Relaxation rate of a facilitated spin chain with additive rates

In equilibrium the sites of an infinite chain independently hold 0 or 1, with probabilities 1/3 and 2/3. Site i is redrawn at a rate equal to the number of the sets {i − 2, i − 1}, {i − 1, i + 1} and {i + 1, i + 2} that hold only 1's. Bound the generator's gap Δ.

All bounds are rounded outwards (lower ones down, upper ones up). The percentage width comes from the printed bounds.

Minus the generator is H = Σhᵢ, where hᵢ = g(1 − average over site i), and the rate g depends on the context, which is written with a dot for that site. A site with 11 on its right is always mobile, so that string can spread to free any site, and only constants are invariant.

On 2 free sites (in parentheses) between fixed ones, the nonzero blocks of H are
00(00,01,10,11)11 (and 3 more with this spectrum): [[2,−2,0,0], [−1,3,0,−2], [0,0,4,−4], [0,−1,−2,3]]/3, characteristic polynomial x(3x − 4)(3x² − 8x + 3), eigenvalues 0, (4 − √7)/3, 4/3, (4 + √7)/3
00(01,10,11)10 (and 3 more with this spectrum): [[2,0,−2], [0,2,−2], [−1,−1,2]]/3, eigenvalues 0, 2/3, 4/3
01(00,01,10,11)11 (and 1 more with this spectrum): [[2,−2,0,0], [−1,5,0,−4], [0,0,6,−6], [0,−2,−3,5]]/3, characteristic polynomial x(9x³ − 54x² + 89x − 36), eigenvalues 0, 0.603, 1.89, 3.50
01(01,10,11)10: [[4,0,−4], [0,4,−4], [−2,−2,4]]/3, eigenvalues 0, 4/3, 8/3
11(00,01,10,11)11: [[4,−2,−2,0], [−1,7,0,−6], [−1,0,7,−6], [0,−3,−3,6]]/3, characteristic polynomial x(3x − 7)(3x² − 17x + 18), eigenvalues 0, (17 − √73)/6, 7/3, (17 + √73)/6

On 3 free sites, the slowest blocks of H are
00(000,001,010,011,100,101,110,111)11 (and 3 more with this spectrum): [[2,−2,0,0,0,0,0,0], [−1,3,0,−2,0,0,0,0], [0,0,4,−4,0,0,0,0], [0,−1,−2,5,0,0,0,−2], [0,0,0,0,2,−2,0,0], [0,0,0,0,−1,5,0,−4], [0,0,0,0,0,0,6,−6], [0,0,0,−1,0,−2,−3,6]]/3, characteristic polynomial x(3x − 4)(243x⁶ − 2349x⁵ + 8343x⁴ − 13599x³ + 10440x² − 3598x + 432), eigenvalues 0, 0.257, 0.544, 0.713, 4/3, …
01(000,001,010,011,100,101,110,111)11 (and 1 more with this spectrum): [[2,−2,0,0,0,0,0,0], [−1,3,0,−2,0,0,0,0], [0,0,6,−4,0,0,−2,0], [0,−1,−2,7,0,0,0,−4], [0,0,0,0,4,−2,−2,0], [0,0,0,0,−1,7,0,−6], [0,0,−1,0,−1,0,8,−6], [0,0,0,−2,0,−3,−3,8]]/3, eigenvalues 0, 0.329, 1.07, 1.40, 1.68, …

Upper bounds. A test function Σₓe^(ikx)uₓ gives Δ ≤ f/S, its Dirichlet form over its variance, per site. Below, [w] is 1 where the string w occurs and 0 elsewhere. For u = [000000] at k = 0, f sums probability × rate × |change|² over one direction of each move that contributes: 00000(1→0)11 8/6561 × 1/3 × 1; 11(1→0)00000 8/6561 × 1/3 × 1. S is the Fourier sum of the covariances at all distances, and both come from unrounded values. The best few distinct bounds from each length of string, with k the best multiple of π/2 or π/3 for each u:
u | mean | covariance at distance 0, 1, … | k | S | f | Δ ≤
[0] | 1/3 | 2/9 | 0 | 2/9 | 8/27 | 4/3
[00] | 1/9 | 8/81, 2/81 | 0 | 4/27 | 16/243 | 4/9
[01] | 2/9 | 14/81, −4/81 | π | 22/81 | 88/243 | 4/3
[000] | 1/27 | 26/729, 8/729, 2/729 | 0 | 46/729 | 16/729 | 8/23
[001] | 2/27 | 50/729, −4/729, −4/729 | π/3 | 50/729 | 40/729 | 4/5
[0000] | 1/81 | 80/6561, 26/6561, 8/6561, 2/6561 | 0 | 152/6561 | 16/2187 | 6/19
[00000] | 1/243 | 242/59049, 80/59049, 26/59049, 8/59049, … | 0 | 158/19683 | 16/6561 | 24/79
[000000] | 1/729 | 0.00137, 0.000455, 80/531441, 26/531441, … | 0 | 1444/531441 | 16/19683 | 108/361
Optimizing u on 2, 3, 7, 9 sites (2, 4, 64, 256 parameters, 0.3 s) gives Δ ≤ 4/9, 0.325, 0.185, 0.165 at k = 0.

Lower bounds. Let εₘ be the least nonzero level of m consecutive terms with the worst fixed boundary. Terms more than 2 apart commute, so their products are ≥ 0, and ‖h‖ ≤ 3. Squaring the block and adding its translates, as Knabe did, then gives Δ ≥ (mεₘ − 2² × 3)/(m − 2), which no length below makes positive. More flexibly, a semidefinite program makes Σᵢⱼhᵢhⱼ/(m − |i − j|) − γΣhᵢ/m + Y⊗1 − 1⊗Y ≥ 0 on the block, where Y acts on the excited states of m − 1 terms, within each class of strings that they connect. Over all translates Y cancels and only distant products are missing, so H² ≥ γH and Δ ≥ γ.
m | largest matrix | εₘ ≥ | that boundary | unknowns in Y | γ | seconds
3 | 8 | 0.2566 | 00…11 | 57 | fails (≈ −0.30) | 0.03
4 | 16 | 0.1786 | 00…11 | 301 | fails (≈ −0.0028) | 0.08
5 | 32 | 0.1397 | 00…11 | 1437 | 0.0456 | 1
6 | 64 | 0.1182 | 00…11 | 6431 | 0.0528 | 42
7 | 128 | 0.1048 | 00…11 | – | not run | 0.08
8 | 256 | 0.0955 | 00…11 | – | not run | 0.3

What mattered at m = 5. Each version of that inequality is limited by a worst block state (uncertified), whose products at distance 0, 1, … add up to about the best γ, in units of its energy. With Y = 0 it has 14, 23, 26, 23, 14% of its energy on successive terms (averaged over degenerate states), whereas Y forces equal shares.
version | % of its energy in the leading contexts | products by distance | γ
Y = 0 | 00·11: 33.4, 11·00: 33.4, 10·11: 8.2, 11·01: 8.2, the rest: 16.8 | 1.197, −0.628, −0.911, 0.089, 0.003 | none
no products beyond distance 2 | 10·11: 20, 11·01: 20, 00·11: 17, 11·00: 17, the rest: 26 | 1.281, −0.674, −0.692 | none
full | 00·11: 29, 11·00: 29, 10·11: 14, 11·01: 14, the rest: 14 | 1.1432, −0.6210, −0.5125, 0.0348, 0.0012 | 0.0456

So 0.0528 ≤ Δ ≤ 0.165, a width of 68% of the upper bound.